Five electrons on a sphere around a monopole

Five electrons move on a continuous sphere of radius R = 0.2 bohr, pierced evenly by three flux quanta (all Landau levels, no Zeeman term). In units of R and ħ²/mR², and with kinetic momenta π, H = Σ½πᵢ² + ΣV over ten pairs, with V = 0.2/r along the chord r. E is the lowest level with S = 1/2, L = 1/2.

Bounds are rounded outwards (lower ones down, upper ones up). Gaps come from the printed numbers.

Shells l = 3/2, 5/2, 7/2, 9/2, … have energies 0.75, 3.25, 6.75, 11.25, … This symmetry first occurs in the configuration (3/2)⁵, and has 1, 4, 9, 2, 12, 16, 7, … multiplets at kinetic energies 3.75, 6.25, 8.75, 9.75, 11.25, 12.25, 13.75, … So r ≤ 2 gives E ≥ 3.75 + 10 × 0.1 = 4.75.

In Legendre polynomials 1/r = ΣPₖ and r = 4/3 − (4/5)P₁ − (4/21)P₂ − (4/45)P₃ − … By exchange symmetry and angular momentum J, that state and the first of some other symmetries have these numbers of pairs.
pair | J | ⟨1/r⟩ = ⟨P₀⟩ + ⟨P₁⟩ + … | ⟨r⟩ | S = 1/2, L = 1/2 | S = 3/2, L = 3/2 | S = 1/2, L = 3/2 | S = 1/2, L = 5/2
(3/2)², antisymmetric | 0 | 1 − 3/5 + 1/5 − 1/35 = 4/7 | 16/9 | 3/4 | 5/4 | 2 | 3/4
(3/2)², antisymmetric | 2 | 1 − 3/25 − 3/25 − 1/175 = 132/175 | 2288/1575 | 21/4 | 25/4 | 4 | 21/4
(3/2)², symmetric | 1 | 1 − 11/25 + 1/25 + 3/175 = 108/175 | 176/105 | 9/4 | 3/4 | 6/5 | 29/20
(3/2)², symmetric | 3 | 1 + 9/25 + 1/25 + 1/1225 = 1716/1225 | 2288/2205 | 7/4 | 7/4 | 14/5 | 51/20
For S = 1/2, L = 1/2, first order is 3.75 + 0.2 × (0.4286 + 3.9600 + 1.3886 + 2.4514), so E ≤ 5.396. Bazley's V ≥ Π(ΠV⁻¹Π)⁻¹Π, with Π projecting on this configuration, puts 1/⟨r⟩ for ⟨1/r⟩, giving 3.75 + 0.2 × (0.4219 + 3.6140 + 1.3423 + 1.6865) ≈ 5.163. The untouched levels start at 6.25, so E ≥ 5.162.

Projecting V + c on all products under a kinetic cut leaves the others above cut − 10c. For example 1/(V + 1.1) ≈ 0.781 − 0.0920P₁ − 0.0716P₂ − 0.0580P₃ − … Against Rayleigh–Ritz there, relative to the Coulomb shift 1.63:
cut | multiplets | c | lower | upper | gap | time
8.75 | 5 | 0.3 | 5.292 | 5.388 | 5.9% | 80 ms
11.25 | 16 | 0.5 | 5.324 | 5.384 | 3.7% | 0.24 s
14.75 | 52 | 0.9 | 5.341 | 5.382 | 2.5% | 0.75 s
17.25 | 107 | 1.1 | 5.347 | 5.381 | 2.1% | 2.1 s
At the last cut c = 0 would give 5.319. Altogether 5.347 ≤ E ≤ 5.381. In the trial state's main configurations, the projected (and trial) state has weight 0.997 (0.996) in (3/2)⁵ and 0.002 (0.003) in (3/2)⁴(5/2), and its pairs average P₁ ≈ −0.148 (−0.148), P₂ ≈ −0.039 (−0.041) and P₃ ≈ −0.003 (−0.003).

The same method encloses those other symmetries' lowest levels.
symmetry | first in | first order | lowest level | against E
S = 3/2, L = 3/2 | (3/2)⁵ | 3.75 + 0.2 × (0.7143 + 4.7143 + 0.4629 + 2.4514) ≈ 5.419 | [5.369, 5.405] | order undecided
S = 1/2, L = 3/2 | (3/2)⁵ | 3.75 + 0.2 × (1.1429 + 3.0171 + 0.7406 + 3.9223) ≈ 5.515 | [5.432, 5.497] | 0.051 to 0.150 above
S = 1/2, L = 5/2 | (3/2)⁵ | 3.75 + 0.2 × (0.4286 + 3.9600 + 0.8949 + 3.5721) ≈ 5.521 | [5.442, 5.502] | 0.061 to 0.155 above